Free energy of the spin-1 Ising antiferromagnet in a field on the honeycomb lattice

The infinite honeycomb lattice has sites A and B in each cell (x,y). The bonds are A–B, A–B(−1,0), A–B(0,−1) and their translates, where a bare letter means cell 0. Each site has a spin σ = +1, 0 or −1. The Boltzmann weight has a factor (1/3)^(σᵢσⱼ) for each bond and (4/3)^σᵢ for each site. Z sums these weights on a box of N sites with free boundaries. Bound p = lim (ln Z)/N, which is −βf per site.

Bounds are rounded outwards (lower ones down, upper ones up). Gaps and percentages come from the printed numbers.

Give the states +, 0, − independent probabilities (28/29, 18/551, 1/551) on A; (1/263, 14/263, 248/263) on B. By Gibbs–Bogoliubov, p is at least any state's entropy plus its mean log weight, here 0.1949 − 1.3576 ln(1/3) + 0.0123 ln(4/3), so p ≥ 1.6899.

Order the sites by y, then x, then letter, and write the weight as a product of one factor W per site, which depends on that site and on a few earlier ones, its shield. Summing over the last site turns its W into a number R(shield), and so on backwards, so each site multiplies Z by between min R and max R. Moving a positive factor from some sites in one W to their translates in another leaves p unchanged, and can make R more even. Each site is numbered 0, and its shield 1, 2, … is the first k of its list, but always includes those before the semicolon, with which it interacts.
A: B(−1,0), B(0,−1); B(1,−1), B(2,−1), B(3,−1), B(−2,0)
B: A; B(1,−1), B(−1,0), B(2,−1), B(3,−1), B(−2,0)

With nothing moved, only the sites that interact with site 0 matter.
A: W = (1/3)^(σ₀σ₁ + σ₀σ₂) · (4/3)^σ₀, so R(++) = 4/27 + 1 + 27/4 = 853/108, R(+0) = R(0+) = 4/9 + 1 + 9/4 = 133/36, R(+−) = R(00) = R(−+) = 4/3 + 1 + 3/4 = 37/12, R(0−) = R(−0) = 4 + 1 + 1/4 = 21/4, R(−−) = 12 + 1 + 1/12 = 157/12.
B: W = (1/3)^(σ₀σ₁) · (4/3)^σ₀, so R(+) = 4/9 + 1 + 9/4 = 133/36, R(0) = 4/3 + 1 + 3/4 = 37/12, R(−) = 4 + 1 + 1/4 = 21/4.
Hence 37/12 × 37/12 ≤ e^(2p) ≤ 157/12 × 21/4, and 1.126 ≤ p ≤ 2.115.

At k = 1, move factors from 1 of B to 0 of A; 1 of A to 0 of B and 2 of A to 0 of B.
A: W = (1/3)^(σ₀σ₁ + σ₀σ₂) · (4/3)^σ₀ · (3/2)^(σ₀²) · (7/6)^(σ₁ + σ₂), so R(++) = 0.30 + 1.36 + 13.78 = 15.44, R(+0) = R(0+) = 0.7778 + 1.1667 + 3.9375 = 5.882, R(+−) = R(00) = R(−+) = 2.000 + 1 + 1.125 = 4.125, R(0−) = R(−0) = 5.143 + 0.857 + 0.321 = 6.321, R(−−) = 13.224 + 0.735 + 0.092 ≈ 14.05.
B: W = (1/3)^(σ₀σ₁) · (4/3)^σ₀ · (2/3)^(σ₁²) · (6/7)^(2σ₀), so R(+) = 0.2177 + 0.6667 + 2.0417 ≈ 2.926, R(0) = 0.9796 + 1 + 1.0208 ≈ 3.000, R(−) = 1.959 + 0.667 + 0.227 = 2.853.
Hence, rounding outwards, 4.125 × 2.852 ≤ e^(2p) ≤ 15.45 × 3.001, and 1.232 ≤ p ≤ 1.919.

At k = 2, move factors from 1 of A to 0 of B; 2 of A to 0 of B; 1,2 of A to 0,2 of B; 1 of B to 0 of A and 2 of B to 0 of B.
A: W = (1/3)^(σ₀σ₁ + σ₀σ₂) · (7/10)^(σ₁² + σ₂²) · (5/9)^(σ₁σ₂) · (8/7)^(σ₁²σ₂²), so R(++) = R(−−) = 14/405 + 14/45 + 14/5 = 1274/405, R(+−) = R(−+) = 3×126/125 = 378/125, R(00) = 3, and otherwise R = 91/30.
B: W = (1/3)^(σ₀σ₁) · (4/3)^(σ₀ + σ₁) · (10/7)^(2σ₀²) · (9/5)^(σ₀σ₂) · (7/8)^(σ₀²σ₂²) · (7/6)^(σ₀ − σ₂), so R(++) = 1.9048 + 1.1429 + 2.1866 ≈ 5.234, R(+0) = 7.992, R(+−) = 0.80 + 1.56 + 9.64 = 12.00, R(0+) = 5.690, R(00) = 5.487, R(0−) = 5.378, R(−+) = 10.42, R(−0) = 8.221, R(−−) = 5.529.
Hence, rounding outwards, 3 × 5.234 ≤ e^(2p) ≤ 1274/405 × 12.00, and 1.376 ≤ p ≤ 1.816.

Next, arbitrary moved factors are optimized for each side separately, the lower one by a local search. The upper bound is then the Markov entropy decomposition, which replaces the entropy per site by that of a site given its shield. Gaps are relative to Δ = p − 1.0986, the gain over uniformly random states, which is 0.597 at the midpoint of the best bounds.
k | shield states | p ≥ | p ≤ | gap/Δ | time
1 | 12 | 1.694 | 1.782 | 15% | 0.1 s
2 | 18 | 1.694 | 1.731 | 6.2% | 0.1 s
3 | 54 | 1.694 | 1.714 | 3.4% | 0.2 s
4 | 162 | 1.6946 | 1.6997 | 0.85% | 0.2 s
5 | 486 | 1.6946 | 1.6978 | 0.54% | 0.5 s
6 | 1,458 | 1.6946 | 1.6961 | 0.25% | 4 s

Adding B(2,−1) for A and B(2,−1) for B at k = 4 divides the gap by 3.9, while adding B(3,−1) for A and B(3,−1) for B at k = 5 removes 37% of it. The Bethe approximation, 1.6946, is not excluded by the bounds. At k = 5, the upper bound is 2.115 with nothing moved, 1.7818 with one-site factors, 1.7007 with pairs, 1.6979 with triples and 1.6978 with four-site factors, as with all factors.

The local distribution that attains the k = 6 upper bound has, uncertified, ⟨σᵢσⱼ⟩ = −0.881 and ⟨σᵢ⟩ = 0.013, against −0.905 and 0.012 in the product state. With the weight (4/3)^(σᵢ) changed to w^(σᵢ), the bounds on p are these.
w | product state ≥ | k = 5 ≥ | k = 5 ≤
11/10 | 1.688 | 1.6924 | 1.6961
6/5 | 1.688 | 1.6929 | 1.6966
5/4 | 1.689 | 1.6933 | 1.6970
4/3 | 1.689 | 1.6946 | 1.6978
3/2 | 1.691 | 1.6958 | 1.6998
5/3 | 1.693 | 1.6980 | 1.7021
5/2 | 1.706 | 1.7118 | 1.7175